Euler–Rayleigh sums for a confined well in two dimensions

(a) A particle in two dimensions is kept in r < 1, with ψ = 0 at r = 1. It has H = p² − λv, with ħ = 1 and v = r. Enclose the coupling λ₁ above which it has a negative level. Also bound the next such coupling λ₂ with the same symmetry.
(b) As in (a), with v = r³.
(c) As in (a), with v = r⁴.

Bounds are rounded outwards (lower ones down, upper ones up). Gaps and percentages come from the rounded numbers as printed.

(a) The lowest state f is radial. Here ∇²f = f″ + f′/r, with weight r. The wall sets f(1) = 0. The regular solution of −∇²f = λvf is Σ(−λ)ᵏfₖ, with f₀ = 1, and each rⁿ in vfₖ puts rⁿ⁺²/((n + 2)²) into fₖ₊₁. With cₖ = fₖ(1), Σ(−λ)ᵏcₖ is entire of order ½ and equals Π(1 − λ/λⱼ). Newton's identities give sₖ = Σλⱼ⁻ᵏ, and sₖ^(−1/k) < λ₁ < sₖ₋₁/sₖ.

Order 1:
  f₁ = r³/9
  c₁ = 1/9
  s₁ = c₁ = 1/9
so λ₁ ≥ 9.

Order 2:
  f₂ = r⁶/324
  c₂ = 1/324
  s₂ = c₁s₁ − 2c₂ = 1/81 − 1/162 = 1/162
so λ₁ ≥ 12.72 and λ₁ ≤ 18.

Order 3:
  f₃ = r⁹/26244
  c₃ = 1/26244
  s₃ = c₁s₂ − c₂s₁ + 3c₃ = 1/1458 − 1/2916 + 1/8748 = 1/2187
so λ₁ ≥ 12.98 and λ₁ ≤ 13.5.

Order 4:
  f₄ = r¹²/3779136
  c₄ = 1/3779136
  s₄ = c₁s₃ − c₂s₂ + c₃s₁ − 4c₄ = 1/19683 − 1/52488 + 1/236196 − 1/944784 = 11/314928
so λ₁ ≥ 13.0078 and λ₁ ≤ 13.091.

Order 5:
  f₅ = r¹⁵/850305600
  c₅ = 1/850305600
  s₅ = c₁s₄ − c₂s₃ + c₃s₂ − c₄s₁ + 5c₅ = 11/2834352 − 1/708588 + 1/4251528 − 1/34012224 + 1/170061120 = 19/7085880
so λ₁ ≥ 13.01152 and λ₁ ≤ 13.02632.

So 13.01152 ≤ λ₁ ≤ 13.02632, a gap of 0.11% of λ₁ itself. Numerically (uncertified) λ₁ ≈ 13.012168. On the same scale the lower bounds 9.00000, 12.72000, 12.98000, 13.00780 and 13.01152 miss it by 31%, 2.2%, 0.25%, 0.034% and 0.0050%, and the upper bounds 18.00000, 13.50000, 13.09100 and 13.02632 by 38%, 3.7%, 0.61% and 0.11%.

Removing the first term from s₂, which works best, gives λ₂ ≥ (1/162 − 1/13.02632²)^(−1/2) ≥ 59.8, against about 68.6 (uncertified).

(b) Order 1:
  f₁ = r⁵/25
  c₁ = 1/25
  s₁ = c₁ = 1/25
so λ₁ ≥ 25.

Order 2:
  f₂ = r¹⁰/2500
  c₂ = 1/2500
  s₂ = c₁s₁ − 2c₂ = 1/625 − 1/1250 = 1/1250
so λ₁ ≥ 35.35 and λ₁ ≤ 50.

Order 3:
  f₃ = r¹⁵/562500
  c₃ = 1/562500
  s₃ = c₁s₂ − c₂s₁ + 3c₃ = 1/31250 − 1/62500 + 1/187500 = 1/46875
so λ₁ ≥ 36.056 and λ₁ ≤ 37.5.

Order 4:
  f₄ = r²⁰/225000000
  c₄ = 1/225000000
  s₄ = c₁s₃ − c₂s₂ + c₃s₁ − 4c₄ = 1/1171875 − 1/3125000 + 1/14062500 − 1/56250000 = 11/18750000
so λ₁ ≥ 36.132 and λ₁ ≤ 36.364.

So 36.132 ≤ λ₁ ≤ 36.364, a gap of 0.64% of λ₁ itself. Numerically (uncertified) λ₁ ≈ 36.1449. On the same scale the lower bounds 25.000, 35.350, 36.056 and 36.132 miss it by 31%, 2.2%, 0.25% and 0.036%, and the upper bounds 50.000, 37.500 and 36.364 by 38%, 3.7% and 0.61%.

Removing the first term from s₂, which works best, gives λ₂ ≥ (1/1250 − 1/36.364²)^(−1/2) ≥ 151.1, against about 190.4 (uncertified).

(c) Order 1:
  f₁ = r⁶/36
  c₁ = 1/36
  s₁ = c₁ = 1/36
so λ₁ ≥ 36.

Order 2:
  f₂ = r¹²/5184
  c₂ = 1/5184
  s₂ = c₁s₁ − 2c₂ = 1/1296 − 1/2592 = 1/2592
so λ₁ ≥ 50.9 and λ₁ ≤ 72.

Order 3:
  f₃ = r¹⁸/1679616
  c₃ = 1/1679616
  s₃ = c₁s₂ − c₂s₁ + 3c₃ = 1/93312 − 1/186624 + 1/559872 = 1/139968
so λ₁ ≥ 51.92 and λ₁ ≤ 54.

Order 4:
  f₄ = r²⁴/967458816
  c₄ = 1/967458816
  s₄ = c₁s₃ − c₂s₂ + c₃s₁ − 4c₄ = 1/5038848 − 1/13436928 + 1/60466176 − 1/241864704 = 11/80621568
so λ₁ ≥ 52.031 and λ₁ ≤ 52.364.

So 52.031 ≤ λ₁ ≤ 52.364, a gap of 0.64% of λ₁ itself. Numerically (uncertified) λ₁ ≈ 52.0487. On the same scale the lower bounds 36.000, 50.900, 51.920 and 52.031 miss it by 31%, 2.2%, 0.25% and 0.034%, and the upper bounds 72.000, 54.000 and 52.364 by 38%, 3.7% and 0.61%.

Removing the first term from s₂, which works best, gives λ₂ ≥ (1/2592 − 1/52.364²)^(−1/2) ≥ 217.6, against about 274.2 (uncertified).